Raising a lower bound a few operators at a time: one Si–C π bond and one Si–H σ bond of the molecule C=[SiH]C with its H4–C1–Si–C3 dihedral at 45°

The molecule C₂H₆Si (SMILES C=[SiH]C, with its heavy atoms numbered from the left), turned about its C1–Si bond so that the dihedral H4–C1–Si–C3 is 45° (from 0°). Bond lengths in Å: C1–Si 1.75; Si–H6 1.46. We keep 4 electrons in 4 localized RHF/6-31G orbitals, and freeze the other 28. Filled in the mean field: 1 = σ(Si–H6), 2 = π(C1–Si). Empty: 3 = π*(C1–Si), 4 = σ*(Si–H6).

Let a_p and b_p remove an up and a down electron from orbital p, and E_pq = a_p†a_q + b_p†b_q. Then H = Σ h_pq E_pq + ½ Σ (pq|rs) (E_pq E_rs − δ_qr E_ps) is defined by these rounded integrals, with h_pq = h_qp and (pq|rs) = (qp|rs) = (rs|pq). Any others are set to zero. That can drop small repulsion integrals. With that and the rounding, this H is only a model of the active space. Energies are in millihartree.
h11 = −1619, h22 = −1139, h33 = −999, h44 = −938, h12 = 26, h13 = −8, h14 = 20, h23 = 37, h24 = 11, h34 = 34
(11|11) = 568, (11|22) = 239, (11|33) = 284, (11|44) = 510, (22|22) = 378, (22|33) = 354, (22|44) = 255, (33|33) = 365, (33|44) = 295, (44|44) = 495
(12|12) = 8, (13|13) = 20, (14|14) = 126, (23|23) = 105, (24|24) = 10, (34|34) = 20
(11|13) = 4, (11|14) = −80, (11|23) = −59, (11|24) = −11, (11|34) = −5, (22|12) = −4, (22|13) = 3, (22|14) = 34, (22|23) = 69, (22|24) = 8, (22|34) = 14, (33|12) = −2, (33|14) = 41, (33|23) = 29, (33|24) = 8, (33|34) = 6, (44|14) = −75, (44|23) = −50, (44|24) = −9, (44|34) = −6
(12|13) = −12, (12|14) = −3, (12|24) = 7, (12|34) = −11, (13|14) = −4, (13|23) = 2, (13|24) = −10, (13|34) = 18, (14|23) = −9, (14|24) = 5, (14|34) = −3, (23|24) = 12, (23|34) = 13, (24|34) = −9

E₀ is the lowest energy of this finite-basis H for N↑ = 2 up and N↓ = 2 down electrons. Write u_p = a_p†a_p and d_p = b_p†b_p for the occupations. ⟨H⟩ is linear in the moments, the expectation values of normal-ordered products, which make up the reduced density matrices (RDMs). As H is real, we can take the state to be real, so that a product and its adjoint have the same moment. We also average every state over exchanging up and down, so that ⟨d1⟩ = ⟨u1⟩ and so on. Minimizing ⟨H⟩ over all values of the moments that meet a chosen set of necessary conditions is a semidefinite program, and gives a lower bound (the variational 2-RDM method, or bootstrap).

The N-representability conditions that we impose are:
- Sum rules: ⟨(N↑ − 2)X⟩ = ⟨(N↓ − 2)X⟩ = 0, where X is 1, a_p†a_q or b_p†b_q.
- Products of occupations have the moments of some probability distribution over determinants. Any other moment has the box bounds ±0.5.
- The square O†O has ⟨O†O⟩ ≥ 0 for every real combination O of the operators in a chosen basis, so that their moment matrix ⟨A†B⟩ is positive semidefinite. It has a block for each way of changing N↑ and N↓, up to exchanging them: a†a (with b†b and 1), a†b, aa, ba, a†a†, a†b†, a and a†. Complete blocks give the P (pair), Q (hole pair) and G (particle–hole) conditions.

This H is small enough to diagonalize, so we do that first. To make a trial state, we take the main kets of the exact lowest state, and optimize and round their amplitudes. This trial state, which we don't normalize, gives an upper bound. In its kets, pq creates the singlet pair a_p†b_q† + a_q†b_p†, and pp creates a_p†b_p†.
ψ = 500|11 22⟩ − 121|11 33⟩ − 47|22 44⟩ − 15|11 23⟩ − 11|12 34⟩ + 11|33 44⟩ + 7|12 33⟩ − 6|22 33⟩ + 4|11 24⟩ − 4|14 23⟩ + 4|22 34⟩ + 3|12 44⟩
Its energy is U ≈ −3668.320, and its correlation energy, counted from its first ket, is 38. The orbitals hold 1.98, 1.89, 0.11 and 0.02 electrons. By the gap we mean U minus the lower bound, and by a gain or loss a rise or fall of the lower bound. We also solve with complete blocks beforehand, and use that bound and E₀ to judge our progress and decide when to stop.

We start with the operators that act only within orbitals {1, 4}:
Block a†a: 1, u1, a1†a4, a4†a1, u4, d1, b1†b4, b4†b1, d4
Block a†b: a1†b1, a1†b4, a4†b1, a4†b4
Block aa: a4a1
Block ba: b1a1, b4a1, b1a4, b4a4
Block a†a†: a1†a4†
Block a†b†: a1†b1†, a1†b4†, a4†b1†, a4†b4†
Block a: a1, a4
Block a†: a1†, a4†
The bound is then −5149.

At each step we look for single operators or small groups that would rule out the current minimizer, and shortlist them, mainly by cheap estimates that use ψ. We try each candidate by solving again, and keep the one that raises the bound most per operator. Those that we show or work through are picked afterwards: the winner, and a sample that favours large gains and violations. Choices are made before rounding, and ties or very near ties are broken arbitrarily. Gains, losses and computed bounds follow from the rounded gaps, so a very small gain or loss shows as zero. Moments, matrix entries, weights and other diagnostics are each rounded from unrounded values, so they can disagree in the last digits, or show as zero when small. Numbers are computed in floating point unless they are called proved. Proved bounds are rounded outwards, and the windows between them come from the printed numbers, as do percentages. By the minimizer we mean the optimal moments, taken near their analytic centre if they aren't unique.

The dual solution is a certificate: it writes ⟨H⟩ as the bound plus nonnegative terms, such as weighted squares. A term's slack is its value in ψ, so the slacks add up to the gap and show where the bound, or ψ, falls short. In a tight certificate, an operator's square can therefore have a large weight only if the operator nearly annihilates ψ. A certificate's split into squares isn't unique, so squares that we quote in different places can come from different splits.

Step 1. The gap is 1481. We try 51 candidates.
Terms with most slack, taking at most one from each block: 250(0.5 − ⟨d1a2†a3⟩) has 130; 262(0.5 + ⟨d2a2†a3⟩) has 124.
The off-diagonal moments that lower the minimizer's energy most, relative to ψ, are ⟨d2a2†a3⟩ = −0.5 (−0.03 in ψ; coefficient 276 in ⟨H⟩, counting every term with this moment), ⟨d1a2†a3⟩ = 0.5 (−0.02 in ψ; coefficient −236 in ⟨H⟩), ⟨a2†b3†b2a3⟩ = −0.5 (0.00 in ψ; coefficient 210 in ⟨H⟩) and ⟨d4a2†a3⟩ = 0.5 (0.00 in ψ; coefficient −200 in ⟨H⟩).
As a check, we then solve for each operator not yet in block a†a, with these gains: a1†a2 → 54; a1†a3 → 29; a2†a1 → 62; u2 → 22; a2†a3 → 387; a2†a4 → 97; a3†a1 → 18; a3†a2 → 322; u3 → 22; a3†a4 → 94; a4†a2 → 91; a4†a3 → 110; b1†b2 → 54; b1†b3 → 29; b2†b1 → 62; d2 → 22; b2†b3 → 387; b2†b4 → 97; b3†b1 → 18; b3†b2 → 322; d3 → 22; b3†b4 → 94; b4†b2 → 91; b4†b3 → 110.
And for each not yet in block a†b: a1†b2 → 52; a1†b3 → 19; a2†b1 → 42; a2†b2 → 32; a2†b3 → 82; a2†b4 → 38; a3†b1 → 17; a3†b2 → 59; a3†b3 → 76; a3†b4 → 19; a4†b2 → 44; a4†b3 → 20.
The best of these is also the best of our candidates. We keep a2†a3, which moves an electron from π*(C1–Si) to π(C1–Si). The new certificate has a2†a3 in the square of a2†a3 − 0.69 d1 − 0.05 b1†b4 + 0.73 + …, with weight 372, and its cross terms with a2†a3 supply all of the coefficient −36 of ⟨a1†b3†b2a4⟩ in ⟨H⟩.

Step 2. The gap is 1094. We try 51 candidates, and show 8.
Terms with most slack: 210(0.5 + ⟨a2†b3†b2a3⟩) has 105; 159(0.5 − ⟨d3a2†a3⟩) has 79; 210(0.5 + ⟨a2†b2†b3a3⟩) has 57.
(a) The minimizer has ⟨a2†b3†b2a3⟩ = −0.5 (0.00 in ψ; coefficient 210 in ⟨H⟩), ⟨a1†b4†b2a3⟩ = 0.5 (0.00 in ψ; coefficient −40 in ⟨H⟩), ⟨a1†b4†b3a2⟩ = 0.5 (0.00 in ψ; coefficient −44 in ⟨H⟩), ⟨u1⟩ = 0.99, ⟨u2⟩ = 1.00, ⟨u3⟩ = 0.00, ⟨u4⟩ = 0.01, ⟨u1d4⟩ = 0 and ⟨u2d3⟩ = 0.00. For O = a1†b4† − a2†b3† − a3†b2†,
⟨O†O⟩ = [1 − ⟨u1⟩ − ⟨u4⟩ + ⟨u1d4⟩] + 2[1 − ⟨u2⟩ − ⟨u3⟩ + ⟨u2d3⟩] − 2⟨a1†b4†b3a2⟩ − 2⟨a1†b4†b2a3⟩ + 2⟨a2†b3†b2a3⟩ = 0.00 + 0.00 − 1.00 − 1.00 − 1.00 = −3.00, against less than 0.01 in ψ.
Adding a2†b3† and a3†b2† would constrain ⟨a2†b3†b2a3⟩, ⟨a1†b1†b3a2⟩, ⟨a1†b4†b3a2⟩, ⟨a1†b4†b2a3⟩ and ⟨a2†b3†b4a4⟩, whose box-bound terms have slack 105 + 24 + 22 + 20 + 18 = 189. They gain 187, and separately they gain 82 and 82.
(b) For O = a1†b4† − a3†b2†,
⟨O†O⟩ = [1 − ⟨u1⟩ − ⟨u4⟩ + ⟨u1d4⟩] + [1 − ⟨u2⟩ − ⟨u3⟩ + ⟨u2d3⟩] − 2⟨a1†b4†b2a3⟩ = 0.00 + 0.00 − 1.00 = −1.00, against less than 0.01 in ψ.
Adding a3†b2† would constrain ⟨a1†b1†b3a2⟩, ⟨a1†b4†b3a2⟩, ⟨a1†b4†b2a3⟩ and ⟨a2†b3†b4a4⟩, whose box-bound terms have slack 24 + 22 + 20 + 18 = 84. It gains 82.
(c) The minimizer has ⟨a2†b3†b4a3⟩ = −0.5 (0.00 in ψ; coefficient 52 in ⟨H⟩), ⟨u2u3⟩ = 0 and ⟨u3u4⟩ = 0.00. For O = a2†a3 + b4†b3,
⟨O†O⟩ = [⟨u3⟩ − ⟨u2u3⟩] + [⟨u3⟩ − ⟨u3u4⟩] + 2⟨a2†b3†b4a3⟩ = 0.00 + 0.00 − 1.00 = −1.00, against 0.11 in ψ.
Adding b4†b3 would constrain ⟨a3†a4⟩, ⟨a2†b3†b4a3⟩, ⟨a1†b4†b3a4⟩ and ⟨a1†b3†b4a4⟩, whose box-bound terms have slack 44 + 26 + 6 + 6 = 82. It gains 135.
Gains from other candidates: a4†a3 → 115; b3†b4 → 120; a2†b3 → 81; a4†b3 → 19; b3a2 → 80.
We keep b4†b3, which moves an electron from π*(C1–Si) to σ*(Si–H6).

Step 3. The gap is 959. We try 51 candidates, and show 9.
Slack in each block or other part of the certificate, leaving out any that rounds to zero: box bounds 933, determinants 3, a†a 23.
(a) The minimizer has ⟨a1†b4†b2a3⟩ = 0.5 (0.00 in ψ; coefficient −40 in ⟨H⟩), ⟨u1⟩ = 0.99, ⟨u2⟩ = 1.00, ⟨u3⟩ = 0.00, ⟨u4⟩ = 0.01, ⟨u1d4⟩ = 0 and ⟨u2d3⟩ = 0.00. For O = a1†b4† − a3†b2†,
⟨O†O⟩ = [1 − ⟨u1⟩ − ⟨u4⟩ + ⟨u1d4⟩] + [1 − ⟨u2⟩ − ⟨u3⟩ + ⟨u2d3⟩] − 2⟨a1†b4†b2a3⟩ = 0.00 + 0.00 − 1.00 = −1.00, against less than 0.01 in ψ.
Adding a3†b2† would constrain ⟨a1†b1†b3a2⟩, ⟨a1†b4†b3a2⟩, ⟨a1†b4†b2a3⟩ and ⟨a2†b3†b4a4⟩, whose box-bound terms have slack 24 + 22 + 20 + 18 = 84. It gains 81.
(b) The minimizer has ⟨d3a2†a3⟩ = 0.5 (0.01 in ψ; coefficient 116 in ⟨H⟩) and ⟨a2†b3†b2a3⟩ = −0.5 (0.00 in ψ; coefficient 210 in ⟨H⟩). For A = a1†b4†, B = a2†b3†, C = a3†b2† and D = a3†b3†,
⟨A†A⟩ = 1 − ⟨u1⟩ − ⟨u4⟩ + ⟨u1d4⟩ = 0
⟨A†B⟩ = ⟨a1†b4†b3a2⟩ = 0.5, ⟨B†B⟩ = 1 − ⟨u2⟩ − ⟨u3⟩ + ⟨u2d3⟩ = 0.00
⟨A†C⟩ = ⟨a1†b4†b2a3⟩ = 0.5, ⟨B†C⟩ = ⟨a2†b3†b2a3⟩ = −0.5, ⟨C†C⟩ = 1 − ⟨u2⟩ − ⟨u3⟩ + ⟨u2d3⟩ = 0.00
⟨A†D⟩ = ⟨a1†b4†b3a3⟩ = −0.5, ⟨B†D⟩ = −⟨a2†a3⟩ + ⟨d3a2†a3⟩ = 0.5, ⟨C†D⟩ = −⟨a2†a3⟩ + ⟨d3a2†a3⟩ = 0.5, ⟨D†D⟩ = 1 − 2⟨u3⟩ + ⟨u3d3⟩ = 0.99
So O = A − B − C + 0.6D has ⟨O†O⟩ = −4.4, against 0.28 in ψ.
Adding a2†b3†, a3†b2† and a3†b3† would constrain ⟨a2†b3†b2a3⟩, ⟨d3a2†a3⟩, ⟨a1†b4†b3a3⟩, ⟨a1†b1†b3a2⟩ and 5 more, whose box-bound terms have slack 105 + 79 + 36 + 24 + 100 = 344. They gain 269, and separately they gain 81, 81 and 56.
Gains from other candidates: a2†a1 → 83; a2†a4 → 116; a3†a1 → 50; b1†b3 → 35; b2†b3 → 109; b2†b4 → 121; a2†b3 → 80.
We keep b2†b4, which moves an electron from σ*(Si–H6) to π(C1–Si). Since b2†b4 takes an electron from the nearly empty σ*(Si–H6), it nearly annihilates ψ, and its square averages to only 0.0011 there. The new certificate has b2†b4 in the square of b2†b4 − 0.27 u1 + 0.17 a2†a3 + 0.31 + …, with weight 142, and its cross terms with b2†b4 supply all of the coefficient 48 of ⟨a2†b3†b2a4⟩ in ⟨H⟩.

In tables, O combines the new operators, and perhaps some already in the basis, so that its square has a negative average at the minimizer.

Step 4. The gap is 838. We try 51 candidates, and show 6.
Off the diagonal, the energy is lowered most by ⟨d2a2†a3⟩ = −0.5 (−0.03 in ψ; coefficient 276 in ⟨H⟩), ⟨a2†b3†b2a3⟩ = −0.5 (0.00 in ψ; coefficient 210 in ⟨H⟩) and ⟨d3a1†a4⟩ = −0.5 (0.00 in ψ; coefficient 164 in ⟨H⟩).
The minimizer has ⟨a2†b3†b2a3⟩ = −0.5 (0.00 in ψ; coefficient 210 in ⟨H⟩), ⟨u3⟩ = 0.01 and ⟨u2u3⟩ = 0. For O = a2†a3 + b2†b3,
⟨O†O⟩ = 2[⟨u3⟩ − ⟨u2u3⟩] + 2⟨a2†b3†b2a3⟩ = 0.02 − 1.00 = −0.98, against 0.11 in ψ.
Adding b2†b3 would constrain ⟨a2†b3†b2a3⟩, whose box-bound term has slack 105. It gains 104.
Other candidates:
add | O | ⟨O†O⟩ | in ψ | gain
a1†a3 | a1†a3 + b4†b3 | −1.0 | 0.06 | 114
d2 | d2 + 0.9 a2†a3 + 0.9 b1†b4 − 0.6 | −1.6 | 0.20 | 102
a3†b3 | a1†b1 − a3†b3 | −1.0 | <0.01 | 76
b3a2, b3a3 | b4a1 − b3a2 + b3a3 | −3.0 | 0.04 | 235
b2a3, b3a3 | b4a1 − b2a3 + b3a3 | −3.0 | 0.04 | 235
We keep b3a2 and b3a3. The new certificate has b3a3 in the square of b3a3 − 0.5 b3a2 + 0.13 b1a1 + 0.12 b4a1 + 0.11 b1a4 + …, with weight 159, and its cross terms with b3a3 supply all of the coefficient 72 of ⟨a1†b4†b3a3⟩ in ⟨H⟩.

Step 5. The gap is 603. We try 51 candidates, and show 14.
(a) The minimizer has ⟨a1†b3†b1a4⟩ = 0.5 (0.00 in ψ; coefficient −16 in ⟨H⟩), ⟨u3⟩ = 0.02, ⟨u4⟩ = 0.01, ⟨u1u3⟩ = 0.01 and ⟨u1u4⟩ = 0. For O = a1†a3 − b1†b4,
⟨O†O⟩ = [⟨u3⟩ − ⟨u1u3⟩] + [⟨u4⟩ − ⟨u1u4⟩] − 2⟨a1†b3†b1a4⟩ = 0.01 + 0.01 − 1.00 = −0.98, against 0.01 in ψ.
Adding a1†a3 would constrain ⟨a1†b3†b4a3⟩, ⟨a1†b3†b1a4⟩, ⟨a1†b1†b4a3⟩, ⟨d4a1†a3⟩ and ⟨d1a1†a3⟩, whose box-bound terms have slack 36 + 8 + 8 + 5 + 3 = 60. It gains 93.
(b) The minimizer has ⟨a2†b3†b2a3⟩ = −0.5 (0.00 in ψ; coefficient 210 in ⟨H⟩) and ⟨u2d3⟩ = 0.01. For O = b3a2 + b2a3,
⟨O†O⟩ = 2⟨u2d3⟩ + 2⟨a2†b3†b2a3⟩ = 0.02 − 1.00 = −0.98, against less than 0.01 in ψ.
Adding b2a3 would constrain ⟨a2†b3†b2a3⟩, whose box-bound term has slack 105. It gains 104.
(c) The minimizer has ⟨a2†b4†b3a4⟩ = 0.5 (0.00 in ψ; coefficient −36 in ⟨H⟩) and ⟨u4d4⟩ = 0.01. For O = a2†b3 + a4†b4,
⟨O†O⟩ = [⟨u3⟩ − ⟨u2d3⟩] + [⟨u4⟩ − ⟨u4d4⟩] − 2⟨a2†b4†b3a4⟩ = 0.01 + 0.00 − 1.00 = −0.99, against 0.06 in ψ.
Adding a2†b3 would constrain ⟨a1†b2†b1a3⟩, ⟨a1†b3†b4a2⟩, ⟨a1†b2†b4a3⟩ and ⟨a2†b4†b3a4⟩, whose box-bound terms have slack 24 + 22 + 19 + 18 = 83. It gains 79.
Gains from other candidates: a1†a2 → 85; a1†a2, a2†a1 and d3 → 132; a4†a2 → 27; b1†b3 → 37; b2†b1 → 65; b2†b3 → 101; a3†b3 → 76; b4a2 → 56; b2a4 → 40; a1†b2† → 6; a2†b2† → 31.
We keep b2a3, which takes a pair from π(C1–Si) and π*(C1–Si). Since b2a3 takes an electron from the nearly empty π*(C1–Si), it nearly annihilates ψ, and its square averages to only 0.0015 there. The new certificate has b2a3 in the square of b2a3 + b3a2 − 0.38 b3a3 − 0.11 b1a1 + …, with weight 105, and its cross terms with b2a3 supply all of the coefficient 210 of ⟨a2†b3†b2a3⟩ in ⟨H⟩.

Step 6. The gap is 499. We try 50 candidates, and show 7.
Terms with most slack: 210(0.5 + ⟨a2†b2†b3a3⟩) has 57; 72(0.5 + ⟨a1†b3†b4a3⟩) has 36; 62(0.5 + ⟨a1†a2⟩) has 31.
(a) The minimizer has ⟨a1†b4†b2a2⟩ = −0.5 (0.00 in ψ; coefficient 28 in ⟨H⟩), ⟨u1d4⟩ = 0.00, ⟨u2d2⟩ = 0.86 and ⟨a1†b4†b1a4⟩ = 0.00. For O = b4a1 + b1a4 + 0.8 b2a2,
⟨O†O⟩ = 2⟨u1d4⟩ + 0.64⟨u2d2⟩ + 2⟨a1†b4†b1a4⟩ + 3.2⟨a1†b4†b2a2⟩ = 0.00 + 0.55 + 0.00 − 1.60 = −1.05, against 0.60 in ψ.
Adding b2a2 would constrain ⟨a2†b2†b3a3⟩, ⟨a1†b4†b2a2⟩, ⟨a2†b2†b4a4⟩ and ⟨a1†b1†b2a2⟩, whose box-bound terms have slack 57 + 14 + 10 + 8 = 89. It gains 89.
(b) The minimizer has ⟨u1⟩ = 0.98, ⟨u2⟩ = 0.93 and ⟨u4⟩ = 0.01. For O = a1†b4† + a2†b2†,
⟨O†O⟩ = [1 − ⟨u1⟩ − ⟨u4⟩ + ⟨u1d4⟩] + [1 − 2⟨u2⟩ + ⟨u2d2⟩] + 2⟨a1†b4†b2a2⟩ = 0.01 + 0.00 − 1.00 = −0.99, against 0.06 in ψ.
Adding a2†b2† would constrain ⟨a1†b4†b2a2⟩, ⟨a2†b2†b4a4⟩ and ⟨a1†b1†b2a2⟩, whose box-bound terms have slack 14 + 10 + 8 = 32. It gains 31.
Gains from other candidates: a1†a2 → 79; b1†b3 → 37; a2†b3 → 78; a3†b3 → 74; b4a3 → 29.
We keep b2a2, which takes a pair from π(C1–Si). To see why b3a3 and b2a2 go together, note that b3a3|11 33⟩ = b2a2|11 22⟩. These kets have amplitudes −121 and 500 in ψ, so they cancel in b3a3 + 0.24 b2a2. Its square averages to 0.00052 in ψ, against 0.056 for b3a3 alone. The new certificate has b2a2 in the square of b3a3 + 0.45 b2a2 + 0.1 b4a4 + 0.07 b4a1 + …, with weight 234, and its cross terms with b2a2 supply all of the coefficient 210 of ⟨a2†b2†b3a3⟩ in ⟨H⟩.

Step 7. The gap is 410. We try 51 candidates, and show 9.
Slack by part: box bounds 379, determinants 1, a†a 18, ba 12.
(a) The minimizer has ⟨a2†b4†b3a4⟩ = 0.5 (0.00 in ψ; coefficient −36 in ⟨H⟩), ⟨a1†b3†b4a2⟩ = 0.5 (0.01 in ψ; coefficient −44 in ⟨H⟩), ⟨u3⟩ = 0.14, ⟨u4⟩ = 0.01, ⟨u1d4⟩ = 0.00, ⟨u2d3⟩ = 0.04, ⟨u4d4⟩ = 0.01 and ⟨d4a1†a4⟩ = 0.00. For O = a2†b3 + 0.8 a4†b4 + 0.7 a1†b4,
⟨O†O⟩ = [⟨u3⟩ − ⟨u2d3⟩] + 0.64[⟨u4⟩ − ⟨u4d4⟩] + 0.49[⟨u4⟩ − ⟨u1d4⟩] − 1.6⟨a2†b4†b3a4⟩ − 1.4⟨a1†b3†b4a2⟩ − 1.12⟨d4a1†a4⟩ = 0.10 + 0.00 + 0.00 − 0.80 − 0.70 + 0.00 = −1.40, against 0.05 in ψ.
Adding a2†b3 would constrain ⟨a1†b2†b1a3⟩, ⟨a1†b3†b4a2⟩, ⟨a1†b2†b4a3⟩ and ⟨a2†b4†b3a4⟩, whose box-bound terms have slack 24 + 22 + 19 + 18 = 83. It gains 69.
(b) The minimizer has ⟨d1a1†a3⟩ = −0.5 (0.00 in ψ; coefficient 16 in ⟨H⟩), ⟨u1⟩ = 0.95, ⟨u1d1⟩ = 0.91, ⟨u1d3⟩ = 0.09 and ⟨a1†a3⟩ = 0. For O = a1†b1† + a3†b1†,
⟨O†O⟩ = [1 − 2⟨u1⟩ + ⟨u1d1⟩] + [1 − ⟨u1⟩ − ⟨u3⟩ + ⟨u1d3⟩] + 2[⟨d1a1†a3⟩ − ⟨a1†a3⟩] = 0.01 + 0.00 − 1.00 = −0.99, against 0.02 in ψ.
Adding a3†b1† would constrain ⟨a1†b3†b1a4⟩ and ⟨d1a1†a3⟩, whose box-bound terms have slack 8 + 3 = 11. It gains 17.
(c) The minimizer has ⟨a1†b3†b1a4⟩ = 0.5 (0.00 in ψ; coefficient −16 in ⟨H⟩), ⟨d4a1†a3⟩ = 0.5 (0.00 in ψ; coefficient 0 in ⟨H⟩), ⟨u1u3⟩ = 0.09 and ⟨u1u4⟩ = 0.00. For O = a1†a3 − 0.7 b1†b4 − 0.7 d4,
⟨O†O⟩ = [⟨u3⟩ − ⟨u1u3⟩] + 0.49[⟨u4⟩ − ⟨u1u4⟩] + 0.49⟨u4⟩ − 1.4⟨a1†b3†b1a4⟩ − 1.4⟨d4a1†a3⟩ = 0.05 + 0.00 + 0.00 − 0.70 − 0.70 = −1.35, against 0.01 in ψ.
Adding a1†a3 would constrain ⟨a1†b3†b4a3⟩, ⟨a1†b3†b1a4⟩, ⟨a1†b1†b4a3⟩, ⟨d4a1†a3⟩ and ⟨d1a1†a3⟩, whose box-bound terms have slack 36 + 8 + 8 + 5 + 3 = 60. It gains 84.
Gains from other candidates: a2†a1 → 66; b1†b3 → 35; b2†b1 → 61; a2†a4† → 31; a1†b2† → 6; a4†b2† → 6.
We keep a1†a3, which moves an electron from π*(C1–Si) to σ(Si–H6). The new certificate has a1†a3 in the square of a1†a3 − 0.39 a2†a3 + 0.39 b4†b3 − 0.33 u1 + …, with weight 91, and its cross terms with a1†a3 supply all of the coefficient 72 of ⟨a1†b3†b4a3⟩ in ⟨H⟩.

Step 8. The gap is 326. We try 50 candidates, and show 11.
Terms with most slack: 52(0.5 + ⟨a2†b4†b3a3⟩) has 26; 48(0.5 − ⟨a1†b2†b1a3⟩) has 24.
(a) The minimizer has ⟨a2†b4†b2a4⟩ = −0.5 (0.00 in ψ; coefficient 20 in ⟨H⟩), ⟨u4⟩ = 0.02 and ⟨u2u4⟩ = 0. For O = a2†a4 + b2†b4,
⟨O†O⟩ = 2[⟨u4⟩ − ⟨u2u4⟩] + 2⟨a2†b4†b2a4⟩ = 0.04 − 1.00 = −0.96, against less than 0.01 in ψ.
Adding a2†a4 would constrain ⟨a2†b4†b2a4⟩ and ⟨a1†a4†a3a2⟩, whose box-bound terms have slack 10 + 2 = 12. It gains 15.
(b) The minimizer has ⟨a2†b4†b3a4⟩ = 0.5 (0.00 in ψ; coefficient −36 in ⟨H⟩), ⟨a1†b3†b4a2⟩ = 0.5 (0.01 in ψ; coefficient −44 in ⟨H⟩), ⟨u3⟩ = 0.18, ⟨u1d4⟩ = 0.00, ⟨u2d3⟩ = 0.06, ⟨u4d4⟩ = 0.01 and ⟨d4a1†a4⟩ = 0.00. For O = a2†b3 + 0.8 a1†b4 + 0.8 a4†b4,
⟨O†O⟩ = [⟨u3⟩ − ⟨u2d3⟩] + 0.64[⟨u4⟩ − ⟨u1d4⟩] + 0.64[⟨u4⟩ − ⟨u4d4⟩] − 1.6⟨a1†b3†b4a2⟩ − 1.6⟨a2†b4†b3a4⟩ − 1.28⟨d4a1†a4⟩ = 0.12 + 0.01 + 0.01 − 0.80 − 0.80 + 0.00 = −1.46, against 0.05 in ψ.
Adding a2†b3 would constrain ⟨a1†b2†b1a3⟩, ⟨a1†b3†b4a2⟩, ⟨a1†b2†b4a3⟩ and ⟨a2†b4†b3a4⟩, whose box-bound terms have slack 24 + 22 + 19 + 18 = 83. It gains 67.
(c) The minimizer has ⟨a2†b4†b3a3⟩ = −0.5 (0.00 in ψ; coefficient 52 in ⟨H⟩), ⟨u2u3⟩ = 0.06 and ⟨u3u4⟩ = 0.02. For O = b3†b4 + 0.9 a2†a3,
⟨O†O⟩ = [⟨u4⟩ − ⟨u3u4⟩] + 0.81[⟨u3⟩ − ⟨u2u3⟩] + 1.8⟨a2†b4†b3a3⟩ = 0.00 + 0.10 − 0.90 = −0.80, against 0.051 in ψ.
Adding b3†b4 would constrain ⟨a2†b4†b3a3⟩, whose box-bound term has slack 26. It gains 29.
Gains from other candidates: a3†a4 → 22; b1†b2 → 45; b2†b1 → 30; a2†b2 and a2†b3 → 108; a3†b2 → 53; b2a4 → 51; a1†b2† → 9; a2†b4† → 9.
We keep a2†b3, which moves an electron from π*(C1–Si) to π(C1–Si) and flips its spin.

Step 9. The gap is 258.6. We try 51 candidates, and show 10.
(a) The minimizer has ⟨a2†b2†b4a3⟩ = −0.5 (0.00 in ψ; coefficient 48 in ⟨H⟩), ⟨u2⟩ = 0.82, ⟨u4⟩ = 0.02, ⟨u2u3⟩ = 0.06 and ⟨u2u4⟩ = 0. For O = b2†b4 + 0.5 a3†a2,
⟨O†O⟩ = [⟨u4⟩ − ⟨u2u4⟩] + 0.25[⟨u2⟩ − ⟨u2u3⟩] + ⟨a2†b2†b4a3⟩ = 0.02 + 0.19 − 0.50 = −0.29, against 0.24 in ψ.
Adding a3†a2 would constrain ⟨a2†b4†b3a3⟩ and ⟨a2†b2†b4a3⟩, whose box-bound terms have slack 26 + 24 = 50. It gains 48.8.
(b) The minimizer has ⟨d4a1†a2⟩ = −0.5 (0.00 in ψ; coefficient 0 in ⟨H⟩), ⟨u1d4⟩ = 0.00 and ⟨u2d4⟩ = 0.00. For O = b4a1 + b4a2,
⟨O†O⟩ = ⟨u1d4⟩ + ⟨u2d4⟩ + 2⟨d4a1†a2⟩ = 0.00 + 0.00 − 1.00 = −1.00, against 0.01 in ψ.
Adding b4a2 would constrain ⟨a2†b4†b3a3⟩, ⟨d2a3†a4⟩, ⟨a1†b1†b4a2⟩ and ⟨d4a1†a2⟩, whose box-bound terms have slack 26 + 16 + 6 + 4 = 52. It gains 49.5.
(c) The minimizer has ⟨a1†b2†b4a2⟩ = −0.5 (0.00 in ψ; coefficient 28 in ⟨H⟩), ⟨a1†b1†b4a2⟩ = 0.5 (0.00 in ψ; coefficient −12 in ⟨H⟩), ⟨u1⟩ = 0.92, ⟨u1u2⟩ = 0.76, ⟨u1u4⟩ = 0.00 and ⟨u4a1†a2⟩ = −0.02. For O = a2†a1 − 0.8 b1†b4 + 0.8 b2†b4,
⟨O†O⟩ = [⟨u1⟩ − ⟨u1u2⟩] + 0.64[⟨u4⟩ − ⟨u1u4⟩] + 0.64[⟨u4⟩ − ⟨u2u4⟩] − 1.6⟨a1†b1†b4a2⟩ + 1.6⟨a1†b2†b4a2⟩ + 1.28⟨u4a1†a2⟩ = 0.16 + 0.01 + 0.01 − 0.80 − 0.80 − 0.03 = −1.45, against 0.06 in ψ.
Adding a2†a1 would constrain ⟨a1†b2†b4a2⟩, ⟨a1†b2†b1a4⟩, ⟨a1†b1†b4a2⟩, ⟨d4a1†a2⟩ and ⟨d1a1†a2⟩, whose box-bound terms have slack 14 + 6 + 6 + 4 + 4 = 34. It gains 36.8.
Gains from other candidates: a1†a2 → 20.0; b2†b1 → 29.8; d3 → 33.1; b4†b2 → 33.5; a3†b3 → 48.1; b1a2 → 15.7; a1†b2† → 8.5.
We keep b4a2, which takes a pair from π(C1–Si) and σ*(Si–H6). The new certificate has b4a2 in the square of b4a2 − 0.29 b4a4 + 0.17 b3a3 + 0.1 b3a2 + …, with weight 158, and its cross terms with b4a2 supply all of the coefficient 52 of ⟨a2†b4†b3a3⟩ in ⟨H⟩.

Steps 10 to 29, showing only what we keep:
step | gap | add | O | ⟨O†O⟩ | in ψ | gain
10 | 209.1 | a3†b3 | a3†b3 − a4†b4 | −1.0 | <0.01 | 48.5
11 | 160.6 | a2†b2 | a2†b2 − 0.7 a1†b4 − 0.7 a4†b4 | −1.3 | 0.01 | 41.8
12 | 118.8 | b4a3 | b4a3 + 0.6 b2a2 + 0.6 b3a3 | −0.60 | 0.20 | 31.2
13 | 87.6 | b1a2 | b4a1 + b4a2 − 0.8 b1a2 | −1.0 | 0.61 | 36.1
14 | 51.5 | a3†b2 | a1†b4 − 0.8 a2†b3 + 0.5 a3†b2 | −0.15 | 0.088 | 13.3
15 | 38.2 | b2†b1 | b2†b4 − 0.9 b2†b1 | −0.82 | 0.046 | 14.6
16 | 23.57 | b1a3 | b3a2 + b1a3 | −0.93 | 0.058 | 9.86
17 | 13.71 | b3†b2 | b1†b4 + 0.6 a2†a3 + 0.3 b3†b2 + 0.2 a4†a1 | −0.035 | 0.032 | 2.61
18 | 11.10 | a1†a2 | a1†a2 + b2†b1 | −1.0 | 0.07 | 2.86
19 | 8.24 | a3†a4 | a3†a4 − 0.7 a1†a2 − 0.3 b2†b1 | −0.011 | 0.015 | 1.94
20 | 6.30 | a3†b3† | a1†b1† + 0.1 a3†b3† + 0.1 a4†b4† | −0.0090 | 0.0075 | 1.46
21 | 4.84 | a2†a4 | a2†a4 + 0.8 a2†a3 + 0.24 b3†b2 | −0.0054 | 0.0029 | 0.65
22 | 4.19 | d2 | a1†a4 − 0.4 a1†a3 − 0.26 d2 + 0.24 u1 + 0.1 b4†b1 − 0.04 b3†b2 | −0.0040 | 0.0052 | 0.44
23 | 3.75 | b4†b2 | a1†a4 − 0.6 a1†a3 + 0.2 a2†a3 + 0.1 b4†b1 + 0.06 b4†b2 | −0.0022 | 0.0026 | 0.54
24 | 3.21 | b3†b1 | a1†a4 − 0.5 a1†a3 + 0.1 b4†b1 − 0.04 b3†b1 − 0.04 b3†b2 + 0.03 b4†b2 | −0.0011 | 0.0014 | 0.39
25 | 2.815 | a2†b3† | a1†b1† − 0.9 a2†b3† + 0.1 a4†b4† | −0.010 | 0.0020 | 0.213
26 | 2.602 | b2†b3 | a1†a2 + 0.4 b2†b3 − 0.2 b4†b3 | −0.0069 | 0.018 | 0.227
27 | 2.375 | a2†b2† | a1†b1† + a2†b2† + 0.3 a3†b3† + 0.1 a4†b4† | −0.023 | 0.0022 | 0.141
28 | 2.234 | b1†b2 | a2†a3 + 0.87 d1 − 0.84 u1 + 0.8 b1†b2 + 0.24 b3†b2 − 0.2 b4†b3 | −0.0013 | 0.0071 | 0.142
29 | 2.092 | a4†a3 | a1†a2 + 0.8 b1†b2 − 0.4 a4†a3 − 0.4 b4†b3 − 0.2 b2†b1 | −0.0019 | 0.020 | 0.109

With 30 operators added, the bound is −3670.303 and the gap is 1.983. We stop here to keep the program small.

If a square averages to −v at the minimizer, forcing it up to zero should raise the bound by about kv²/2, where k is its stiffness. A new operator often gains more than that, since it allows other squares too. One extra solve gives the stiffness of every square: 1/k = gᵀ(∇²Φ)⁻¹g, where g is the gradient of that average with respect to the independent moments, and Φ = −μ Σ log det is the interior-point solver's barrier, summed over the blocks and scalar inequalities, at the central path's point with μ = gap/200. These estimates can be a poor guide, so we leave them out at steps where box bounds account for much of the gap.

To judge what completing one block would gain, we can add up kv²/2 over the negative eigenvectors that it would have at the last minimizer:
block | lowest eigenvalue | Σ kv²/2 | gain
a†a | −0.0063 | 0.19 | 0.327
a†b | −0.0041 | 0.060 | 0.261
aa | −0.0019 | 0.064 | 0.061
ba | −0.0019 | 0.065 | 0.121
a†a† | −0.0019 | 0.064 | 0.061
a†b† | −0.0051 | 0.036 | 0.201
Completing every block, which gives all of P, Q and G, would leave a gap of 1.241. Adding the T1 and T2 conditions as well, ⟨O†O + OO†⟩ ≥ 0 for every cubic O, would leave 0.128.

To see which of the first 18 choices still matter, we take each out of the final basis in turn:
operators | gain when added | loss if removed now
a2†a3 | 387 | 0.679
b4†b3 | 135 | 0.183
b2†b4 | 121 | 0.054
b3a2, b3a3 | 235 | 1.85
b2a3 | 104 | 0.261
b2a2 | 89 | 0.907
a1†a3 | 84 | 0.121
a2†b3 | 67 | 0.069
b4a2 | 49.5 | 0.427
a3†b3 | 48.5 | 21.43
a2†b2 | 41.8 | 0.142
b4a3 | 31.2 | 0.255
b1a2 | 36.1 | 0.092
a3†b2 | 13.3 | 1.83
b2†b1 | 14.6 | 0.382
b1a3 | 9.86 | 0.049
b3†b2 | 2.61 | 3.17
a1†a2 | 2.86 | 0.150

Call an orbital full if it holds over 1.5 electrons in ψ, empty if under 0.5, and otherwise half-full. This is what the bound loses when a whole class of operators is taken out of the basis, leaving aside the constant and any linear operators:
takes electrons from | puts them into | operators | loss
full | full | 8 | 76.5
empty | full | 9 | 41.7
empty | empty | 7 | 96.0
full | empty | 7 | 25.42
empty, full | – | 7 | 1.94
full, full | – | 3 | 1.13
empty, empty | – | 3 | 2.20
– | empty, full | 4 | 0.333
– | full, full | 2 | 0.822
– | empty, empty | 2 | 0.772

A cheaper search takes the candidate with the highest score per operator at each step, without trying the others. Let −v be the lowest eigenvalue that the candidate's block would have at the minimizer, and s the average in ψ of that eigenvector's square. From the same start, each score picks up to 13 operators, and stops sooner if it finds no candidate that fits. These are its picks, and the gap after each:
By the violation v: a4†b3 → 1461; a1†b3 → 1386; a2†a3 → 1000; a2†b1 → 915; a2†b3 → 808; a3†b3 → 630; a2†b4 → 492; a2†b2 → 325; a3†b4 → 205.3; a2†b2† → 175.5; a3†b2 → 79.2; a2†a4 → 63.9; a1†a3 → 57.9.
By the relative violation v/(v + s): a3a2 → 1479; a4a3 → 1473; a4a2 → 1455; a3a1 → 1361; b4a3 → 1319; a1†b3 → 1294; a1†a3 → 1286; b1†b3 → 1266; b3a4 → 1246; b3a2 → 1118; b2a3 → 1013; b4a2 → 811; a1†b2 → 550.
By their product v²/(v + s): a4†b3 → 1461; a1†b3 → 1386; a2†b4 → 1308; a1†b2 → 1095; a3†b3 → 968; a3†b4 → 623; a2†b2 → 465; a2†b3 → 235.9; a2†a3 → 203.3; a2†a4 → 188.9; a2†b1 → 155.3; a3a2 → 153.3; d3 → 145.2.
The search above left 87.6 after 13 operators.

The sum-of-squares certificate for the conditions that we chose, rounded to rational numbers and verified in exact arithmetic, proves E₀ ≥ −3670.304. These are some of its main squares:
weight | operator | slack
471 | a1†b4 + 0.16 a1†b1 − 0.1 a4†b1 − 0.08 a3†b3 + … | 0.17
420 | a1†a4 − 0.25 b1†b4 + 0.12 a2†a4 + 0.1 b4†b1 + … | 0.14
323 | d1 + 0.58 d4 + 0.47 u4 − 1.05 + … | 0.38
195 | u1 + 0.78 u4 − 0.5 a2†a3 − 0.98 + … | 0.52
122 | a2†b3 − 0.35 a2†b2 + 0.28 a3†b3 − 0.22 a3†b2 + … | 0.08
82 | b3a3 + 0.41 b4a4 + 0.33 b4a1 + 0.27 b4a3 + … | 0.06
Note that a1†b4|22 44⟩ = −a4†b1|11 22⟩. These kets have amplitudes −47 and 500 in ψ, so they cancel in a1†b4 − 0.094 a4†b1. Its square averages to 0.00057 in ψ, against 0.0092 for a1†b4 alone.

With the trial state, we have proved −3670.304 ≤ E₀ ≤ −3668.320, a window of 1.984, or 5.2% of ψ's correlation energy. Our earlier diagonalization gave E₀ ≈ −3668.448, so the lower bound is off by 1.856 and the upper by 0.128.